Three-photon Rabi model with a Kerr term: lowest level of a sector

A doublet (σz = ±1, σ₊ = σ₋† = |↑⟩⟨↓|) couples to an untruncated oscillator a. In units of a's quantum,
H = a†a + 0.25σz + 0.1a†²a² + 0.2(a³ + a†³)(σ₊ + σ₋).
Enclose the lowest energy E among the states that H connects to |0,↓⟩ (no quanta).

Bounds are rounded outwards (lower ones down, upper ones up). Gaps, misses and percentage errors come from the printed numbers.

a³σ₊ annihilates |0,↓⟩, and a†³σ₊ and a†³σ₋ alternately generate |0,↓⟩, |3,↑⟩, |6,↓⟩, |9,↑⟩, |12,↓⟩, …. In this chain d(n) = ⟨n|H|n⟩ and β(n) = ⟨n−1|H|n⟩², counting sites from 0.
|6j,↓⟩: d(2j) = 6j − 0.25 + 0.1(6j)(6j−1) = 3.6j² + 5.4j − 0.25, β(2j) = 0.04(6j)(6j−1)(6j−2).
|6j+3,↑⟩: d(2j+1) = (6j+3) + 0.25 + 0.1(6j+3)(6j+2) = 3.6j² + 9j + 3.85, β(2j+1) = 0.04(6j+3)(6j+2)(6j+1).
Thus d = −0.25, 3.85, 8.75, 16.45, 24.95, 36.25, 48.35, 63.25, … and β = 0, 0.24, 4.8, 20.16, 52.8, 109.2, 195.84, 319.2, ….

For any weight q > 0, a link can lower the energy by at most qψ(n)² + (β/q)ψ(n−1)², by a completed square. So H ≥ diag R, with R(n) = d(n) − q(n) − β(n+1)/q(n+1) and q(0) = 0. The weights q(2j) = 0.1(6j)(6j−1) and q(2j+1) = 0.1(6j+3)(6j+2) give
R(2j) = 3.6j² + 5.4j − 0.25 − 0.1(6j)(6j−1) − 0.4(6j+1) = 3.6j − 0.65,
R(2j+1) = 3.6j² + 9j + 3.85 − 0.1(6j+3)(6j+2) − 0.4(6j+4) = 3.6j + 1.65.
So R = −0.65, 1.65, 2.95, 5.25, 6.55, … and E ≥ R(0) = −0.65.

Now keep sites 0 to 4 exact. Beyond site 4, R(n) ≥ R(5) = 8.85 ≥ x = −0.318, so there the pivots of H − x, eliminated inwards by p(n) = d(n) − x − β(n+1)/p(n+1), are at least q(n). From q(5) = 21, rounding down:
p(4): 25.268 − 109.2/21 → 20.068
p(3): 16.768 − 52.8/20.068 → 14.1369
p(2): 9.068 − 20.16/14.1369 → 7.6419
p(1): 4.168 − 4.8/7.6419 → 3.5398
p(0): 0.068 − 0.24/3.5398 → 0.0001
All are positive, so E ≥ −0.318. The state ψ = (500, −69, 20, −6, 2) has Σψ² = 255201 and Σdψ² = −62500 + 18329.85 + 3500 + 592.2 + 99.8 = −39978.15, and the links subtract 2(34500√0.24 + 1380√4.8 + 120√20.16 + 12√52.8) ≥ 41101, so ⟨H⟩ ≤ (−39978.15 − 41101)/255201 ≤ −0.3177.

The coupling lowers the level by S = d(0) − E ≈ 0.0678. Each row is a separate certificate, whose pivots keep more digits than the worked ones.
last site kept | lower (pivots) | upper (chain cut there) | gap/S | time
1 | −0.343 | −0.307 | 0.53 | 4 ms
2 | −0.3205 | −0.3159 | 0.068 | 5 ms
3 | −0.31805 | −0.31746 | 0.0087 | 5 ms
5 | −0.317774 | −0.317763 | 1.6e-4 | 5 ms
6 | −0.3177704 | −0.3177690 | 2.1e-5 | 4 ms
8 | −0.317769979 | −0.317769962 | 2.5e-7 | 5 ms

The bound −0.65 misses by 490% of S, of which 15% is ⟨R⟩ − R(0) and 85% the dropped squares. Uncertified, ⟨a†a⟩ ≈ 0.0670 and ⟨σz⟩ ≈ −0.962.

Second-order perturbation theory about site 0 gives −0.25 − 0.24/4.1 ≈ −0.3085, which is too high by 14% of S. Fourth order adds (0.24/4.1²)(0.24/4.1 − 4.8/9) ≈ −0.0068, and the sum, −0.3153, is too high by 3.6% of S. Without the odd links (rotating-wave approximation) the lowest level is the unpaired |0,↓⟩, at −0.25, which is too high by 100% of S.

With the couplings scaled by λ, new round weights, and the miss and S taken from each row's upper bound:
λ | bound from the least R | E | its miss/S
0.25 | −0.27500 | [−0.25369, −0.25368] | 579%
0.5 | −0.3500 | [−0.2651, −0.2650] | 567%
1.5 | −1.150 | [−0.540, −0.539] | 211%
2 | −15.21 | [−13.75, −13.74] | 11%
3 | −151.30 | [−145.24, −145.23] | 4.2%